A particle in a dodecomino

· · A · · ·
B C D E · ·
· F G H I J
K L · · · ·

A to L are unit squares. Bound the lowest eigenvalue λ of the continuum −∇² in the lettered region, with ψ = 0 on its walls. Which shared edges matter most to the lower bound?

Bounds are rounded outwards (lower ones down, upper ones up). Gaps, losses and percentages come from the printed bounds.

Enlarging the region lowers λ, so the enclosing 6×4 box gives λ ≥ π²(1/36 + 1/16) ≥ 0.8910. Rounding it into a disc of the same area 12 also lowers it (Faber–Krahn), so λ ≥ 2.4048²π/12 ≥ 1.514. Along a wall-to-wall chord of length ℓ, the kinetic energy is at least π²/ℓ² per unit probability. Summed over the axis-parallel chords through a point, 1/ℓ² is 1/25 + 1/9 = 34/225 in F and G; 1/16 + 1/9 = 25/144 in C and D; 1/25 + 1/4 = 29/100 in H; 1/16 + 1/4 = 5/16 in E; 1/9 + 1/4 = 13/36 in L; 1/25 + 1 = 26/25 in I and J; and no less in A, B and K. So λ ≥ 34π²/225 ≥ 1.491.

The inscribed 3×2 rectangle CDEFGH gives λ ≤ 13π²/36 ≤ 3.565. A better trial state mixes the normalized ground states of four rectangles, each extended by zero: u₁ on CDEFGH (3×2, level 3.565), u₂ on FGHIJ (5×1, level 10.27), u₃ on ADG (1×3, level 10.97) and u₄ on CFL (1×3, level 10.97). Where they overlap, (∫uᵢuⱼ, ∫∇uᵢ·∇uⱼ) is (0.439, 1.26) for u₁u₂; (0.580, 1.28) for u₁u₃; (0.290, 0.637) for u₁u₄; (0.163, 0.244) for u₂u₃; (0.124, 0.187) for u₂u₄. These are rounded to the safe side, and ψ = 20u₁ + u₂ + 2u₃ + u₄ has ∫ψ² ≥ 482.46 and ∫|∇ψ|² ≤ 1670.75, so λ ≤ 3.463.

Hersch's method gives each shared edge its own number p, and adds p∫ψ² over that edge to the energy on one side and −p∫ψ² on the other, which changes nothing in total. Each square then separates into intervals with these Robin coefficients at their ends (∞ at walls), and λ is at least the lowest square's level. The table gives each interval's two coefficients and its ground state, with rounded constants and coordinates measured within the square, and adds up the exact levels, each rounded down.

square | x ends: ground state | y ends: ground state | level ≥
A | (∞, ∞): sin(πx) | (−2.6, ∞): sinh(2.57(1−y)) | 9.869 − 6.604 = 3.265
B | (∞, −2.6): sinh(2.57x) | (∞, ∞): sin(πy) | −6.604 + 9.869 = 3.265
C | (2.6, −0.8): sinh(0.419x + 0.16) | (0.3, ∞): sin(1.74(1−y)) | −0.176 + 3.032 = 2.856
D | (0.8, 0.8): cos(1.19x − 0.59) | (0.1, 2.6): sin(1.22(1−y) + 0.44) | 1.407 + 1.477 = 2.884
E | (−0.8, ∞): sin(0.759(1−x)) | (−0.1, ∞): sin(1.50(1−y)) | 0.576 + 2.263 = 2.839
F | (∞, −0.1): sin(1.50x) | (1.8, −0.3): sin(0.794y + 0.42) | 2.263 + 0.630 = 2.893
G | (0.1, 0.6): cos(0.782x − 0.13) | (∞, −0.1): sin(1.50y) | 0.611 + 2.263 = 2.874
H | (−0.6, 2.6): sin(0.512(1−x) + 0.19) | (∞, 0.1): sin(1.63y) | 0.262 + 2.663 = 2.925
I | (−2.6, 2.6): exp(−2.6x) | (∞, ∞): sin(πy) | −6.760 + 9.869 = 3.109
J | (−2.6, ∞): sinh(2.57(1−x)) | (∞, ∞): sin(πy) | −6.604 + 9.869 = 3.265
K | (∞, −2.6): sinh(2.57x) | (∞, ∞): sin(πy) | −6.604 + 9.869 = 3.265
L | (2.6, ∞): sin(2.40(1−x)) | (∞, −1.8): sinh(1.68y) | 5.744 − 2.819 = 2.925

Hence λ ≥ 2.839, set by E. Subdividing tightens this. Each row below uses the optimal p on its grid for the lower bound, and Rayleigh–Ritz with piecewise biquadratic functions for the upper one. Graded parts grow as 1:3:5:… from both ends.

parts per side | numbers p | functions | lower | upper | gap/upper | time
1 | 13 | 27 | 2.890 | 3.169 | 8.8% | 9 ms
2 equal | 74 | 149 | 2.964 | 3.128 | 5.2% | 20 ms
4 equal | 340 | 681 | 3.033 | 3.113 | 2.6% | 40 ms
8 equal | 1448 | 2897 | 3.071 | 3.107 | 1.2% | 0.1 s
8 graded | 1448 | 2897 | 3.086 | 3.104 | 0.58% | 0.2 s
16 graded | 5968 | 11937 | 3.0980 | 3.1029 | 0.16% | 1.0 s

The certificate's 2.839 closes 83% of the gap between Faber–Krahn's 1.514 and the upper bound 3.1029.

The undivided squares give 2.890 with optimal p. Here one edge at a time is held at p = 0, a plain Neumann cut, and the others are re-optimized.

edge | size of its best p | λ ≥ | loss
A–D | 2.67 | 2.319 | 0.571
D–E | 0.85 | 2.647 | 0.243
C–D | 0.78 | 2.668 | 0.222
F–L | 1.82 | 2.742 | 0.148
B–C | 2.67 | 2.756 | 0.134
H–I | 2.64 | 2.767 | 0.123
G–H | 0.53 | 2.829 | 0.061
K–L | 2.67 | 2.840 | 0.050
C–F | 0.29 | 2.865 | 0.025
F–G | 0.11 | 2.885 | 0.005
D–G | 0.07 | 2.886 | 0.004
I–J | 2.67 | 2.890 | <0.001
E–H | 0.0009 | 2.890 | <0.001